Weighted Anderson clusters for a spin-1 Heisenberg strip with four sites, one triangle, one square and one pendant spin per cell

Each cell n ∈ ℤ has spins aₙ, bₙ, cₙ and dₙ of length 1 (ħ = 1), and

H = Σₙ [aₙ·bₙ + aₙ·cₙ + aₙ·aₙ₊₁ + bₙ·aₙ₊₁ + cₙ·dₙ + cₙ·bₙ₊₁].

Bound the ground-state energy per cell, e, by sharing each coupling among its copies in a finite cluster, equally and then optimally.

Gaps come from the printed, rounded bounds.

If the translates of K add up to H, then e is at least K's lowest level. All bounds are verified and rounded outwards. On the consecutive sites a₁, b₁, c₁, d₁, a₂, b₂ (written a₁…b₂), equal shares give

K = (1/2) (a₁·b₁ + a₂·b₂) + a₁·c₁ + a₁·a₂ + b₁·a₂ + c₁·d₁ + c₁·b₂.

The lowest sectors of K begin at −5.943 for total spin 0 (15 multiplets), −6.627 for 1 (36), −6.8273 for 2 (40) and −4.761 for 3 (29). So e ≥ −6.828.

The lowest multiplet has ⟨a₁·b₁⟩ = 0.91 and ⟨a₂·b₂⟩ = −1.07. To first order, moving part of a positive coupling to a copy with a higher mean raises the level. Optimizing and rounding gives

K = 0.75 a₁·b₁ + 0.25 a₂·b₂ + a₁·c₁ + a₁·a₂ + b₁·a₂ + c₁·d₁ + c₁·b₂.

The lowest sectors of K begin at −5.831 for total spin 0, −6.5581 for 1, −6.359 for 2 and −4.457 for 3. So e ≥ −6.559. This cluster's −6.558 in the table below uses the shares before rounding.

Matrix-product states of bond dimension χ give e ≤ −5.241 (χ = 2), −5.613 (χ = 4), −5.747 (χ = 8), −5.785 (χ = 16), −5.798 (χ = 32) and −5.803 (χ = 48). For 4 of the 8 clusters tried, picked by their results, the table has the lower bound with equal shares, that level's total spin, and the bound with optimized shares. A gap is the distance to −5.803 as a fraction of |e| ≈ 5.803.

cluster | spins | states | equal shares | total spin | gap | optimized | gap | time
a₁…b₂ | 6 | 729 | −6.828 | 2 | 18% | −6.558 | 13% | 0.04 s
a₁…c₂ | 7 | 2187 | −6.668 | 3 | 15% | −6.444 | 11% | 0.09 s
a₁…d₂ | 8 | 6561 | −6.811 | 2 | 17% | −6.444 | 11% | 0.2 s
a₁…a₃ | 9 | 19683 | −6.296 | 0 | 8.5% | −6.086 | 4.9% | 0.9 s

So −6.086 ≤ e ≤ −5.803. The lower bound comes from the row a₁…a₃, whose shares are listed below. On a₁…c₂ optimizing gains 0.224. With the rest kept equal, reweighting aₙ·bₙ alone recovers 86% of the unrounded gain; aₙ·cₙ alone, under 0.1% (separate gains need not add up).

On a₁…a₃, the rounded shares below, listed from left to right, prove e ≥ −6.086. At the optimum, some state of the lowest level gives all copies of a term one mean. The means are uncertified.

term | copies' means at equal shares | new shares | common mean at the optimum | trial state
aₙ·bₙ | −1.30, −0.38 | 0.32, 0.68 | −0.724 | −0.760
aₙ·cₙ | −1.05, −1.14 | 0.67, 0.33 | −1.141 | −1.107
aₙ·aₙ₊₁ | −0.55, −0.62 | 0.45, 0.55 | −0.611 | −0.614
bₙ·aₙ₊₁ | −0.45, −1.13 | 0.52, 0.48 | −0.855 | −0.601
cₙ·dₙ | −1.30, −1.74 | 0.97, 0.03 | −1.465 | −1.470
cₙ·bₙ₊₁ | −1.47 | 1 | −1.290 | −1.252

With coupling J on cₙ·bₙ₊₁, the cluster a₁…b₂ has these rounded best shares. The upper bounds use χ ≤ 16.

J | equal-share bound | shares of aₙ·bₙ | e ≥ | e ≤
0.25 | −5.983 | 0.75, 0.25 | −5.691 | −5.042
0.5 | −6.225 | 0.75, 0.25 | −5.932 | −5.225
1.5 | −7.528 | 0.75, 0.25 | −7.287 | −6.454
2 | −8.290 | 0.75, 0.25 | −8.075 | −7.188